Certifying the spin gap of an acyclic C₁₀H₁₂ non-Kekulé diradical in the Pariser–Parr–Pople model

The molecule is C₁₀H₁₂, with the SMILES [CH2]C=C(C=C)C=CC([CH2])=C. Its 10 carbons, numbered in that order, have one π orbital each, and the nine bonds are 1–2–3–4–5, 6–7–8–9, 3–6 and 8–10. The Hamiltonian is H = −t Σ hᵢⱼ + U Σ nᵢ↑nᵢ↓ + Σ Vᵢⱼ(nᵢ − 1)(nⱼ − 1), where hᵢⱼ = Σσ (c†ᵢσ cⱼσ + h.c.) hops along a bond. Here t = 2.4 eV and U = 8 eV. The geometry is idealized as flat, with bonds of 1.4 Å and 120° angles; 1–2–3–4, 6–3–4–5, 2–3–6–7, 3–6–7–8 and 6–7–8–10 are trans. The last sum has each pair of atoms once. At r Å apart, Vᵢⱼ is the screened form U/(2√(1 + 0.6117r²)) rounded to 0.01 eV, which at the shortest distances gives 2.70 eV at 1.40 Å, 1.87 eV at 2.42 Å and 1.66 eV at 2.80 Å.

For 10 π electrons in this finite lattice model, E(S) is the lowest energy with total spin S. Which spin lies lowest, and by how much?

Bounds are rounded outwards (lower ones down, upper ones up). Gaps and ratios come from the rounded numbers.

The Hückel levels are ±4.978, ±4.157, ±2.400, ±2.004 and 0 (twice) eV, so 10 free electrons leave an open shell, with two in the two orbitals at 0 eV. That level is spanned by |1⟩ − |3⟩ + |5⟩ + |7⟩ − |9⟩ and |1⟩ − |3⟩ + |5⟩ + |7⟩ − |10⟩. Atoms 1, 3, 5, 7, 9 and 10 form one sublattice, against four in the other, so Ovchinnikov's rule suggests S = 1. The table has the first four of the six possible spins.

S | multiplets | free electrons | E(S) ≤ (Lanczos vector)
0 | 19,404 | −27.08 | −16.716
1 | 29,700 | −27.08 | −16.995
2 | 12,375 | −23.07 | −14.434
3 | 1,925 | −18.27 | −11.580

The trial states suggest Δ = E(0) − E(1) ≈ 0.279 eV, but a positive lower bound on Δ needs a lower bound on E(0) above −16.995 eV. We minimize ⟨H⟩ over moments for which ⟨A†B⟩ is a positive semidefinite matrix, and verify the dual solution in interval arithmetic. The sector enters as ⟨A†Z⟩ = 0 for Z = Σnᵢ − 10 and the total Sᶻ − S and S⁺, which annihilate a multiplet's top state. Moments are averaged over particle–hole conjugation. Rung 0 draws A and B from 1, cᵢσ, nᵢ, nᵢ↑nᵢ↓, cᵢ↑cᵢ↓ and the spins Sᵢ, and each later rung adds a family, all together with adjoints, spin-rotated images and i ↔ j.

rung | added | moments | seconds | E(0) ≥ | E(1) ≥ | Δ ≥ | Δ ≤
0 | – | 214 and 380 | 0.3 | −27.079 | −27.079 | −10.084 | 10.363
1 | nᵢ↓cᵢ↑ on the 10 atoms | 280 and 515 | 0.4 | −19.267 | −18.623 | −2.272 | 1.907
2 | c†ᵢσ cⱼσ′ and cᵢσ cⱼσ′ on the 9 bonds | 538 and 1149 | 2.0 | −18.076 | −17.676 | −1.081 | 0.960
3 | Sᶻᵢcⱼ↑ + S⁻ᵢcⱼ↓ on the 9 bonds | 734 and 1541 | 3.9 | −17.478 | −17.344 | −0.483 | 0.628
4 | nᵢcⱼ↑ on the 9 bonds | 1034 and 2151 | 9.5 | −17.422 | −17.269 | −0.427 | 0.553
5 | c†ⱼ↓cᵢ↑cᵢ↓ on the 9 bonds | 1438 and 2969 | 20 | −17.360 | −17.206 | −0.365 | 0.490

No rung proves Δ > 0: the last leaves 0.644 eV between the bounds on E(0), which is 2.3 times the expected gap. The differences of each rung's two lower bounds, −0.644, −0.400, −0.134, −0.153 and −0.154 eV from rung 1 on, are only estimates, and rungs 1, 2, 3, 4 and 5 have the sign opposite to the trial states'.

Fixing Sᶻ = 0 alone could never prove this order, since the triplet has such a component too. At rung 4 the bound with no condition on the spin is −17.503 eV, against −17.422 eV for S = 0.

Some uncertified moments at rung 5, beside the trial states', are:

moment | S = 0, optimum | S = 0, trial | S = 1, optimum | S = 1, trial
⟨Sᶻ₁⟩ | 0.000 | 0.000 | 0.143 | 0.154
⟨Sᶻ₂⟩ | 0.000 | 0.000 | −0.048 | −0.064
⟨Sᶻ₃⟩ | 0.000 | 0.000 | 0.142 | 0.168
⟨Sᶻ₄⟩ | 0.000 | 0.000 | −0.048 | −0.064
⟨Sᶻ₅⟩ | 0.000 | 0.000 | 0.143 | 0.154
⟨Sᶻ₆⟩ | 0.000 | 0.000 | −0.060 | −0.093
⟨Sᶻ₇⟩ | 0.000 | 0.000 | 0.162 | 0.182
⟨Sᶻ₈⟩ | 0.000 | 0.000 | −0.084 | −0.098
⟨h₁₂⟩ | 1.444 | 1.448 | 1.497 | 1.526
⟨h₂₃⟩ | 0.954 | 0.959 | 0.896 | 0.872
⟨h₃₄⟩ | 0.952 | 0.960 | 0.896 | 0.871
⟨h₃₆⟩ | 0.989 | 0.779 | 1.045 | 1.030
⟨h₄₅⟩ | 1.445 | 1.448 | 1.496 | 1.526
⟨h₆₇⟩ | 1.365 | 1.533 | 1.283 | 1.311
⟨h₇₈⟩ | 0.849 | 0.595 | 0.878 | 0.822
⟨h₈₉⟩ | 1.137 | 1.213 | 1.119 | 1.143
electrons per orbital at −2.400 | 1.857 | 1.858 | 1.862 | 1.869
electrons per orbital at −2.004 | 1.848 | 1.836 | 1.813 | 1.834
electrons per orbital at 0.000 | 1.000 | 1.000 | 1.000 | 1.000
electrons per orbital at 2.004 | 0.152 | 0.164 | 0.187 | 0.166

For the plain Hubbard model on the same graph, in units of t, the first rungs give these lower bounds on Δ.

model | E(1) ≤ | E(0) ≤ | difference | rung 1 | rung 2 | rung 3 | rung 4
Hubbard, U = 1t | −9.183 | −9.104 | 0.079 | −0.301 | −0.241 | −0.082 | −0.071
Hubbard, U = 2t | −7.480 | −7.368 | 0.112 | −0.576 | −0.431 | −0.169 | −0.151
Hubbard, U = 4t | −5.133 | −5.022 | 0.111 | −0.907 | −0.664 | −0.273 | −0.250